Magnetization steps of spins 1/2 on a 12-site fragment of the face-centred cubic lattice

All 12 sites have spin s = 1/2. H = Σ J Sᵢ·Sⱼ over 24 bonds:
J = 1 on 1–2, 1–3, 1–4, 1–5, 2–3, 2–4, 2–8, 3–5, 3–8, 4–5, 4–6, 4–8, 4–9, 5–7, 5–8, 5–10, 6–7, 6–9, 7–10, 8–11, 8–12, 9–11, 10–12, 11–12
Bound the lowest energy E(S) of each total spin. With M the total Sᶻ, which M are provably the ground state's in H − hM?

Bounds on E(S) are rounded outwards (lower ones down, upper ones up), and the largest ε is rounded up. Gaps, steps and percentages come from the printed numbers.

The polarized state has E(6) = 24×0.25 = 6. A magnon Σ uᵢS⁻ᵢ lowers this by ε if εuᵢ = Σⱼ J sⱼ(uᵢ − uⱼ). Here Σⱼ J sⱼ is 2 on {1,2,3}, 3 on {4,5,8} and 1.5 on {6,7,9,10,11,12}, which leads to ε(ε − 5/2)(ε² − (7/2)ε + 2)(ε⁴ − 9ε³ + 28ε² − (283/8)ε + 237/16)² = 0. The largest ε is the top root of ε⁴ − 9ε³ + 28ε² − (283/8)ε + 237/16, just under 3.8783 (2-fold). Magnons are bosons whose hard cores and SᶻSᶻ repulsion (J > 0) only raise the energy, so E(6 − k) ≥ 6 − 3.8783k, and ε is the saturation field.

For S = 4, split H − 3M into solvable pieces, whose minima add up to a lower bound. S(A) sums the spins on the sites A, and a ⊗ b → c gives the sizes of two spins and of their sum. M′ is a piece's own M:
  S₆·S₇ − M′ is least at 1/2 ⊗ 1/2 → 0: −0.75 − 1×0 = −0.75; likewise S₉·S₁₁ and S₁₀·S₁₂
  0.5 S(1,2,4)² − 1.5M′ is least at spin 1/2: 0.5×0.75 − 1.5×(1/2) = −0.375; likewise S(1,3,5)² and S(2,3,8)²
  0.5 S(4,5,8)² is least at spin 1/2: 0.5×0.75 = 0.375
  0.5 S(4,6,9)² − 1.5M′ is least at spin 1/2: 0.5×0.75 − 1.5×(1/2) = −0.375; likewise S(5,7,10)² and S(8,11,12)²
The pieces' fields total 2×1.5 = 3 on 1…5, 8; 1.5 + 1 = 2.5 on 6, 7, 9, 10, 11, 12. The field missing on single spins costs at most 6×0.5×(1/2) = 1.5. Subtract the squares' s(s+1) terms, 7.875. The sum is −3×0.75 − 3×0.375 + 0.375 − 3×0.375 − 1.5 − 7.875 = −13.5, so at M = S, E(S) ≥ −13.5 + 3S.

A moment bound minimizes ⟨H⟩ requiring only ⟨O†O⟩ ≥ 0 for spin polynomials O of a given degree (at degree 3, scalars and vectors on connected sites), and that S² acts as S(S+1) in the moments used. From degree 2 it also uses two facts about a sector's lowest state: ⟨[H, Sᵢ·Sⱼ×Sₖ]⟩ = 0, and ⟨[O, [H, O]]⟩ ≥ 0 for O = Σ c Sᵢ·Sⱼ. At S = 4 the sizes are 14 (<0.1 s), 279 (0.4 s) and 1346 (3 s) moments. Certified bounds on E(S), with the pieces retuned for each S:
S | multiplets | magnons ≥ | pieces ≥ | degree 1 ≥ | degree 2 ≥ | degree 3 ≥ | trial ≤
5 | 11 | 2.121 | 1.750 | −3.381 | 2.109 | 2.121 | 2.122
4 | 54 | −1.757 | −1.500 | −5.648 | −0.872 | −0.716 | −0.688
3 | 154 | −5.635 | −4.000 | −7.447 | −3.075 | −2.904 | −2.734
2 | 275 | −9.514 | −6.500 | −8.789 | −4.684 | −4.512 | −4.344
1 | 297 | −13.392 | −7.500 | −9.681 | −5.706 | −5.563 | −5.442
0 | 132 | −17.270 | −7.500 | −10.126 | −6.195 | −6.154 | −6.149

Relative to the spectrum's width, about 6 + 6.149 = 12.149, the worst gaps to the trial energies are 92% for magnons (at S = 0), 18% for pieces (at S = 2), 45% for degree 1 (at S = 5), 2.8% for degree 2 (at S = 3) and 1.4% for degree 3 (at S = 3).

M = S is lowest wherever its trial energy − hS is below the lower bound − hS′ of every other spin S′. That proves these steps below saturation:
  M = 0 between h = 0 and −5.563 + 6.149 = 0.586
  M = 1 between h = −5.442 + 6.154 = 0.712 and −4.512 + 5.442 = 0.93
  M = 2 between h = −4.344 + 5.563 = 1.219 and −2.904 + 4.344 = 1.44
  M = 3 between h = −2.734 + 4.512 = 1.778 and −0.716 + 2.734 = 2.018
  M = 4 between h = −0.688 + 2.904 = 2.216 and 2.121 + 0.688 = 2.809
  M = 5 between h = 2.122 + 0.716 = 2.838 and 6 − 2.122 = 3.878
The widest of these, at 5/6 of the full M, spans 27% of the saturation field.